Gap of a frustration-free condensate with 3 modes

N bosons with annihilators a, b, c have the Hamiltonian H/N, where H = B₁†B₁ + 2B₂†B₂ + B₃†B₃ + 2B₄†B₄ and
B₁ = a² − 4b²
B₂ = a² − c²
B₃ = 2ab − c²
B₄ = 2b² − bc
Bound the least nonzero level Δ as N → ∞.

All bounds are rounded outwards (lower ones down, upper ones up). The percentage width comes from the printed bounds.

H is a sum of positive terms hᵢⱼ, one for each pair of particles. On monomials in the creation operators it acts by differentiation, and is an integer matrix. Two particles: H = [[6,0,−8,0,−4], [0,4,0,0,−4], [−8,0,48,−4,0], [0,0,−8,2,0], [−4,−2,0,0,6]] on a²,ab,b²,bc,c²; and H = 0 on any other pair. So a pair term has norm at most 50.128.

Upper bounds. A condensate φ on which every B vanishes has zero energy. Move one boson to an eigenvector of the weighted sum of ∇B∇Bᵀ/|φ|². That state is an eigenstate of H/N up to an error of order 1/√N, so each nonzero eigenvalue x is at least Δ. For example, by amplitudes a:b:c,
2:1:2 has [[52,−24,−40], [−24,88,−20], [−40,−20,50]]/9, x(x − 10)(9x − 100) = 0, so Δ ≤ 10.

Lower bounds. H² sums products of pair terms that coincide (≥ 0), share one particle (T) or are disjoint (R ≥ 0). If T + tR ≥ κH for n particles and some fixed t, averaging over the n-subsets of N particles gives T + tR(n − 3)/(N − 3) ≥ κH(N − 2)/(n − 2). For large N the left side is at most H², so Δ ≥ κ/(n − 2). For n = 3, κ is the least generalized eigenvalue away from the zero mode. On the class of connected states on which H acts:
a³,a²b,a²c,ab²,abc,ac²,b³,b²c,bc²,c³: H = [[18,0,0,−8,0,−4,0,0,0,0], [0,14,0,0,0,−4,−24,0,−4,0], [0,0,6,0,0,0,0,−8,0,−12], [−24,0,0,56,−4,0,0,0,−4,0], [0,0,0,−8,6,0,0,0,0,−12], [−12,−4,0,0,0,6,0,0,0,0], [0,−8,0,0,0,0,144,−8,0,0], [0,0,−8,0,0,0,−24,52,−8,0], [0,−4,0,−4,0,0,0,−8,10,0], [0,0,−4,0,−2,0,0,0,0,18]], T = [[216,0,0,−160,0,−48,0,0,32,0], [0,256,0,0,0,−40,−2496,160,−48,0], [0,0,32,0,16,0,192,−32,0,−144], [−480,0,0,928,−48,64,0,32,−224,48], [0,0,32,−96,32,0,0,0,32,−168], [−144,−40,0,64,0,40,96,0,16,0], [0,−832,64,0,0,32,13920,−1168,64,0], [0,160,−32,32,0,0,−3504,552,−96,0], [96,−48,0,−224,16,16,192,−96,64,0], [0,0,−48,16,−28,0,0,0,0,216]], κ = −5.808
That proves nothing.

Lower bounds on Δ as n grows. Knabe's version uses only the n-particle gap ε and the pair term's norm, and the other columns are κ/(n − 2):
n | largest matrix | gap ε of H ≥ | Knabe (ε − 50.128)/(n − 2) | t = 0 | t = 1 | t = 100 | seconds
3 | 10 | 1.182 | none | fails (≈ −5.8) | fails (≈ −5.8) | fails (≈ −5.8) | 0.02
4 | 15 | 2.595 | none | fails (≈ −1.9) | fails (≈ −1.1) | 2.19 | 0.02
5 | 21 | 4.449 | none | fails (≈ −0.82) | 0.189 | 9.9930 | 0.02
7 | 36 | 9.533 | none | fails (≈ −0.092) | 1.26 | 9.9977 | 0.02
10 | 66 | 20.63 | none | 0.317 | 2.21 | 9.9989 | 0.04
15 | 136 | 48.41 | none | 0.572 | 3.51 | 9.99941 | 0.09
25 | 351 | 138.8 | 3.85 | 0.737 | 5.92 | 9.99968 | 0.6

So 9.99968 ≤ Δ ≤ 10, a width of 0.0032% of the upper bound. A worst state (uncertified) at n = 25, t = 100 has mean composition 44:11:45%, against 44:11:44% (100% in all before rounding) for the best condensate above.